Second-order perturbation theory made rigorous: a lower bound on the ²D energy of Mo³⁵⁺

In Mo³⁵⁺, N = 7 electrons move around a fixed nucleus of charge Z = 42. In atomic units their nonrelativistic Hamiltonian is H = Σ h_i + Σ 1/r_ij, with h = −½∇² − Z/r and the second sum over the 21 pairs. We bound E, the lowest energy with total spin S = 1/2, orbital angular momentum L = 2 and even parity, in the continuum and not just in a basis set. H conserves those and the z components of S and L, so we fix them all. States and levels of H always mean those of this sector. Working is shown rounded, but the final bounds have been verified in interval arithmetic from the exact integrals. Bounds on E are rounded outwards, and the windows between them come from the printed numbers. Some other working uses unrounded values, so its last digits may not match, and a number printed as zero may only be small.

Shells and pairs
The levels of h are −Z²/2n², which is −882 for the K shell (1s) and −220.5 for the L shell (2s and 2p). Call everything orthogonal to them external, or X. There h ≥ −Z²/18 = −98.0. The lowest occupation of the shells is K²L⁵, with a one-electron energy of −(13/8)Z² = −2866.5. Its only ²D term comes from the configuration 1s² 2s 2p⁴. Call it Φ. Here are the hydrogenic pair states ψ, with the mean number of pairs that Φ has in each. The last column is the squared norm of the part of ψ/r₁₂ in which both electrons are external.
pair | number | ⟨r₁₂⟩ | ⟨1/r₁₂⟩ | both external
1s² ¹S | 1 | 0.05208 | 26.25 | 338
1s2s ¹S | 1/2 | 0.1469 | 9.737 | 64.1
1s2s ³S | 3/2 | 0.1491 | 7.893 | 1.74
1s2p ¹P° | 2 | 0.1216 | 10.91 | 33.3
1s2p ³P° | 6 | 0.1281 | 9.481 | 7.73
2s² ¹S | 0 | 0.2015 | 6.316 | –
2s2p ¹P° | 1 | 0.1602 | 8.039 | 22.6
2s2p ³P° | 3 | 0.2121 | 5.578 | 2.81
2p² ¹S | 1/3 | 0.1627 | 9.105 | 57.9
2p² ³P | 3 | 0.1719 | 6.891 | 6.36
2p² ¹D | 8/3 | 0.1682 | 7.777 | 22.7
The pairs 2s² ¹S and 2p² ¹S have the same symmetry. The element between them is 0.04494 for r₁₂.

The upper bound
Summed over the pairs, the repulsion is 26.25 + (1/2)·9.737 + (3/2)·7.893 + 2·10.91 + 6·9.481 + 8.039 + 3·5.578 + (1/3)·9.105 + 3·6.891 + (8/3)·7.777 = 190.9, so the hydrogenic state has the energy −2675.6. With Z − q in place of Z in its orbitals, it has −(13/8)(Z² − q²) + 4.545(Z − q). That is least at q = 1.40, and gives E ≤ −2678.7. Hydrogenic orbitals with the separate charges 41.6 for 1s, 40.2 for 2s and 39 for 2p, made orthogonal in order of n, give E ≤ −2680.9.

Floors under the other states
Bazley's inequality says that 1/r₁₂ ≥ Π(Π r₁₂ Π)⁻¹Π for any projector Π on pair states. For each pair we may choose Π according to where the other electrons are, since that commutes with everything that acts on the pair. Take Π to project on the KK, KL or LL pair states, whichever makes the number of K electrons 2. The resulting Hamiltonian conserves the occupation of the shells. With two K electrons, each pair within the K and L shells keeps a repulsion of 1/⟨r₁₂⟩. The exception is 2s² ¹S with 2p² ¹S, whose 2 × 2 matrix has to be inverted. That gives them 5.287 and 6.551, with −1.461 between them. All other pairs keep nothing.

In K²L⁴X, the K and L electrons must have spin 0 or 1. Of such terms, 1s² 2s² 2p² with 1s² 2p⁴ ³P keeps the least repulsion, 19.20 + 6.807 + 3·6.708 + 8.222 + 3·7.805 + 5.287 + 6.244 + 3·4.716 + 5.818 = 109.3 in 1s² 2s² 2p², likewise 117.8 in 1s² 2p⁴, and −0.8 between them. The lower eigenvalue of that matrix is 109.2. In the same way, each other occupation that occurs in the sector has a floor under its energy.
occupation | one-electron energy ≥ | lowest term | repulsion kept | floor
K²L⁴X | −2744.0 | 1s² 2s² 2p² with 1s² 2p⁴ ³P | 109.2 | −2634.8
K²L³X² | −2621.5 | 1s² 2s² 2p with 1s² 2p³ ²P° | 77.2 | −2544.3
KL⁶ | −2205.0 | – | 0 | −2205.0
KL⁵X | −2082.5 | – | 0 | −2082.5
KL⁴X² | −1960.0 | – | 0 | −1960.0
L⁶X | −1421.0 | – | 0 | −1421.0
L⁵X² | −1298.5 | – | 0 | −1298.5
Of the remaining occupations that symmetry doesn't rule out, K²L²X³ has the lowest floor, −2447.9.
Φ itself keeps a repulsion of 151.8, for an energy of −2714.7. So far, then, E ≥ −2714.7.

Treating Φ exactly
We needn't give up any repulsion in Φ. Let μ = ⟨Φ|H|Φ⟩ = −2675.6, and let R = (H − μ)Φ be the residual. Divide the states orthogonal to Φ into parts, such that H is at least the operator that equals μ + g_c on part c, and let w_c be the squared norm of R in that part. For a state aΦ + Σ χ_c, completing the square in each χ_c gives
⟨H − μ + x⟩ ≥ x|a|² + Σ [2 Re(a⟨χ_c|R⟩) + (x + g_c)|χ_c|²] ≥ [x − Σ w_c/(x + g_c)]|a|².
So E ≥ μ − x whenever every x + g_c is positive and x ≥ Σ w_c/(x + g_c). This is the Feshbach–Schur, or Löwdin, bound. Each gap g_c is a floor less μ.

Since Φ is an eigenstate of Σ h_i, R is just the part of (Σ 1/r_ij)Φ that is orthogonal to Φ. Its weight in K²L³X² is 22.6 + 3·2.81 + (1/3)·57.9 + 3·6.36 + (8/3)·22.7 = 130. Its weight in K²L⁴X can be estimated from the spherical mean Y(r) of the potential that an outer electron feels from the others. The external part of Y times its orbital has a squared norm of ⟨Y²⟩ less the part within K and L, which is 2352 − 2093 = 259 for 2s and 2757 − 2509 = 248 for 2p. That adds up to 1250 over the outer electrons, and with exchange and the other moves it is 1063. Its whole squared norm is the variance σ² = 1904, and the lowest gap is g = 40.8. Temple's inequality would give x = σ²/g = 46.7. Our inequality with a single part needs x(x + 40.8) = 1904, or x = 27.8. But not all of R lies at the lowest floor. With one part for each occupation, x = 19.4:
part | weight w | gap g | w/(x + g)
K²L⁴X | 1063 | 40.8 | 17.7
K²L³X² | 130 | 131.4 | 0.9
KL⁶ | 44.0 | 470.6 | 0.1
KL⁵X | 172 | 593.1 | 0.3
KL⁴X² | 148 | 715.6 | 0.2
L⁶X | 8.78 | 1255 | 0.0
L⁵X² | 338 | 1377 | 0.2

Step 1
We can divide a part further by the hydrogenic shell n of its external electrons, counting the continuum as n = ∞. Beyond shell n, each has h ≥ −Z²/2(n + 1)². At each step we try separating the next shell wherever we can, as far as n = 4 for one external electron and n = 3 for two.

Fixing the angular momentum l of a lone external electron fixes the parity of the others and limits their L, which can rule out their lowest term. In each part of K²L⁴X that isn't yet divided by l, we try separating the l with the most weight among those that would raise the floor.

The Hamiltonian H′ behind the floors discards D = H − H′ ≥ 0, whose mean in Φ is Δ = 190.9 − 151.8 = 39.1. With P = |Φ⟩⟨Φ|, our bound amounts to dropping (1 − P)D(1 − P). If we drop (1 − τP)D(1 − τP) instead, R is multiplied by τ, and Φ loses (1 − τ)²Δ. Writing s = Σ w_c/(x + g_c), the condition becomes x ≥ (1 − τ)²Δ + τ²s, which at the best τ is x ≥ sΔ/(s + Δ).

Of the seven divisions that we try, we list the best two.
try | x falls by
separate n = 3 in K²L⁴X | 4.0
separate l = 1 in K²L⁴X | 0.6
use the discarded repulsion | 5.6
So we use the discarded repulsion. Then x = 13.7, with s = 21.2.

Step 2
Of the seven divisions that we try, we list the best three.
try | x falls by
separate n = 3 in K²L⁴X | 2.3
separate l = 1 in K²L⁴X | 0.4
separate n = 3 in K²L³X² | 0.1
So we separate n = 3 in K²L⁴X. Then x = 11.4, with:
part | weight w | gap g | w/(x + g)
K²L⁴X with n = 3 for X | 373 | 40.8 | 7.1
K²L⁴X with n ≥ 4 for X | 690 | 83.7 | 7.3

Step 3
The floors don't need any repulsion in Φ. So where Π would put a pair's electron back in the L shell to make K²L⁵, we can instead project on pairs with that electron in shell n = 3. The largest eigenvalue of r₁₂ is under 13.62/Z with a K partner and 16.81/Z with an L partner, so that shell's floor in K²L⁴X rises by 42(2/13.62 + 4/16.81) = 16.2. But Φ then keeps only its KK repulsion, so Δ grows to 171.7.

Of the eight divisions that we try, we list the best three.
try | x falls by
separate l = 1 in K²L⁴X with n = 3 for X | 0.2
separate n = 4 in K²L⁴X | 0.5
separate n = 3 in K²L³X² | 0.1
let the n = 3 electron of K²L⁴X feel the repulsion | −1.7
So we separate n = 4 in K²L⁴X. Then x = 10.9, with:
part | weight w | gap g | w/(x + g)
K²L⁴X with n = 4 for X | 104 | 83.7 | 1.1
K²L⁴X with n ≥ 5 for X | 586 | 103.5 | 5.1

Step 4
Of the eight divisions that we try, we list the best three.
try | x falls by
separate l = 1 in K²L⁴X with n = 3 for X | 0.2
separate l = 1 in K²L⁴X with n ≥ 5 for X | 0.1
separate n = 3 in K²L³X² | 0.1
let the n = 3 electron of K²L⁴X feel the repulsion | −1.4
We keep a try only if it lowers x by at least 0.2, before rounding. Here none does, so we stop.

The proof
Take x = 11.0. The lowest gap of any state is 40.8, so every x + g_c is positive, and Σ w_c/(x + g_c) = 372.74/51.792 + 104.01/94.667 + 586.21/114.51 + 129.84/142.35 + 44.041/481.61 + 172.32/604.11 + 147.69/726.61 + 8.7815/1265.6 + 337.95/1388.1 = 15.16. With Δ = 39.07, that makes sΔ/(s + Δ) = 10.92 ≤ x. So E ≥ μ − 11.0, with μ ≥ −2675.7.

Result
−2686.7 ≤ E ≤ −2680.9. The window of 5.8 is 3.0% of the hydrogenic state's repulsion, where Bazley's inequality alone left 33.8.